Error bounds on the dipole moment μ_z of CuBr

CuBr has a bond of 2.23 Å, with z pointing from Cu to Br. Ĥ is the Coulomb Hamiltonian of 6 electrons (58 more are frozen) in 11 orbitals: 14σ² 7π⁴ of Hartree–Fock (RHF) in def2-TZVP, and the span of their 8 most occupied MP2 natural virtuals. Its rounded integrals define a finite-basis problem, not the continuum one. Energies are in mEh, with totals counted from E(RHF) = −4211.408 Eh. The Fock levels are 14σ −387 (81% on Br), 7π −359 (98% on Br), 15σ 395, 8π 523, 16σ 632, 3δ 649 and 9π 674. Percentages are uncertified weights of orbitals on atoms and, below, of vectors in excitations i → a of the RHF determinant (only the largest are listed).

ψ is the lowest of 2345 ¹A₁ states (in C₂v), and A is the dipole moment μ_z, Σqz over all charges q, about the centre of nuclear charge (in D). Operators are projected on these states. Enclose ⟨A⟩ in ψ from the means E, a and standard deviations σ, Δ of Ĥ, A in trial states φ: Ritz vectors in the Hartree–Fock determinant's Krylov spaces. A sharp floor under the second level may be used. Bounds are rounded outwards. Widths are taken from the printed bounds; other table entries, intermediate steps and diagnostics use unrounded values.

As an exception, ratios quoted in the text come from the printed numbers. Bounds on sin θ and the margin after ± are rounded up, and the worst-case cos θ down.

The one-electron matrix of A has the rounded eigenvalues −7.28 (×2), −7.05, −4.71 (×2), −4.1 (×2), −2.32, −1.04 (×2), 1.49, and the frozen electrons add 16.24. Filling the unrounded ones from either end with 3 pairs gives A₋ = −27 ≤ A ≤ A₊ = 15.1. Shell by shell, RHF gives 16.236 (frozen electrons) − 2×2.863 (14σ) − 4×4.283 (7π) ≈ −6.62. The determinant's Δ² = 4×2.29² (7π → 8π) + 2×2.69² (14σ → 15σ) + 4×1.51² (7π → 9π) + 2×2.03² (14σ → 16σ) ≈ 7.3², and its σ² = 412² is 22% 7π² → 3δ², 11% 14σ 7π → 8π 3δ and 10% 7π² → 8π². The second ¹A₁ level (78% 14σ → 15σ), rounded down, is β = 432. A verified Cholesky factorization of Ĥ − β plus a rank-one term proves that only ψ lies below it (this step needs the whole matrix, and is not timed below).

Write ψ = φ cos θ + χ sin θ, with χ ⊥ φ. Any admixture of levels above β adds to the spread of φ's energy, so (Temple, Eckart) tan θ ≤ σ/(β − E), which for Krylov 2 is 108.3/(432 + 93.8): at worst, sin θ = 0.202 and cos θ = 0.9793. If B ⪰ 0 has mean b in φ, Cauchy–Schwarz gives ⟨B⟩ ≥ ⟨ψ|B|φ⟩²/b ≥ (b cos θ − Δ sin θ)²/b for a positive bracket (Weinhold). Here a = −6.65 and Δ = 6.253. For B = A + 27 the bracket is 20.35×0.9793 − 6.253×0.202 = 18.67, so ⟨A⟩ ≥ −27 + 18.67²/20.35 ≈ −9.9. For B = 15.1 − A the bracket is 21.75×0.9793 − 6.253×0.202 = 20.04, so ⟨A⟩ ≤ 15.1 − 20.04²/21.75 ≈ −3.3. Without Δ, the bound a ± (A₊ − A₋) sin θ = −6.65 ± 8.50 is 2.6 times as wide.

The same steps for each trial state, with the milliseconds taken to find it, give:
φ | dimension | ms | E | σ | a | Δ | sin θ ≤ | lower | upper
RHF | 1 | <0.1 | 0.0 | 412 | −6.62 | 7.26 | 0.691 | −22.4 | 9.9
Krylov 2 | 2 | 9 | −93.8 | 108 | −6.65 | 6.25 | 0.202 | −9.9 | −3.3
Krylov 4 | 4 | 19 | −98.2 | 14.5 | −6.65 | 6.12 | 0.0275 | −7.00 | −6.29
Krylov 6 | 6 | 28 | −98.3 | 2.32 | −6.65 | 6.12 | 0.00438 | −6.71 | −6.59
Krylov 8 | 8 | 38 | −98.3 | 0.575 | −6.653 | 6.12 | 0.00109 | −6.667 | −6.640
Krylov 12 | 12 | 56 | −98.3 | 0.0407 | −6.6548 | 6.12 | 7.68×10⁻⁵ | −6.6558 | −6.6538

The RHF value, −6.62214, is first excluded by Krylov 8, and Krylov 12 proves that correlation in this space lowers ⟨A⟩ by 0.0316 to 0.0337 D. ⟨A⟩ is negative, as Krylov 2 is the first to prove, so that the Br end is the negative one. The width at Krylov 12 is 6.1% of 0.0327, the distance from RHF's −6.6221 to the uncertified true −6.6548.

Diagonalization (uncertified) gives E₀ = −98.29 and ⟨A⟩ = −6.65484, and locates the slack. For some of the trial states, the table compares the bound on sin θ that an exact E₀ would allow with the true value, and then shows what the error χ is made of and how much it changes ⟨A⟩:
φ | E − E₀ | Eckart's √((E − E₀)/(β − E₀)) | true sin θ | χ | unsigned cosine of χ and (A − a)φ | linear term, sin 2θ ⟨χ, Aφ⟩ | ⟨A⟩ − a
Krylov 2 | 4.5 | 0.093 | 0.047 | 49% quadruples | 0.010 | −0.0060 | −0.0036
Krylov 4 | 0.086 | 0.013 | 0.0075 | 58% doubles | 0.068 | −0.0063 | −0.0061
Krylov 6 | 0.0035 | 0.0026 | 0.0019 | 67% singles | 0.17 | −0.0041 | −0.0041
Krylov 8 | 0.00029 | 0.00074 | 0.00064 | 81% singles | 0.18 | −0.0014 | −0.0014

At Krylov 4, the bound on sin θ is 3.7 times the truth: it allows for an error only 530 above E₀, while the root-mean-square excitation is 1940. For Krylov 4, (A − a)φ is 93% singles and χ mainly doubles, and taking the two as parallel overstates the linear term 15-fold.

With Krylov 12's sin θ ≤ 7.68×10⁻⁵, other observables are bounded too:
observable | range | RHF | a | Δ | lower | upper
occupation of 15σ, the number of electrons in that orbital | [0, 2] | 0 | 0.014515 | 0.143 | 0.014492 | 0.014537
kinetic energy, ½Σp² over the 6 active electrons (in Eh) | [4.6, 35.7] | 16.4363 | 16.4941 | 5.31 | 16.4932 | 16.4950

Varying Cu–Br, with new orbitals, Krylov 12 gives:
Cu–Br | β − E | σ | sin θ ≤ | range | a | Δ | lower | upper
2.00 Å | 541 | 0.0357 | 6.60×10⁻⁵ | [−27.3, 14.2] | −5.8429 | 6.03 | −5.8437 | −5.8420
2.23 Å | 530 | 0.0407 | 7.68×10⁻⁵ | [−27, 15.1] | −6.6548 | 6.12 | −6.6558 | −6.6538
2.50 Å | 480 | 0.0424 | 8.84×10⁻⁵ | [−27.4, 16] | −7.7718 | 6.30 | −7.7730 | −7.7707
2.70 Å | 439 | 0.0533 | 0.000122 | [−28.1, 16.3] | −8.6841 | 6.45 | −8.6858 | −8.6825

So ⟨A⟩ falls at each step from 2.00 Å to 2.70 Å.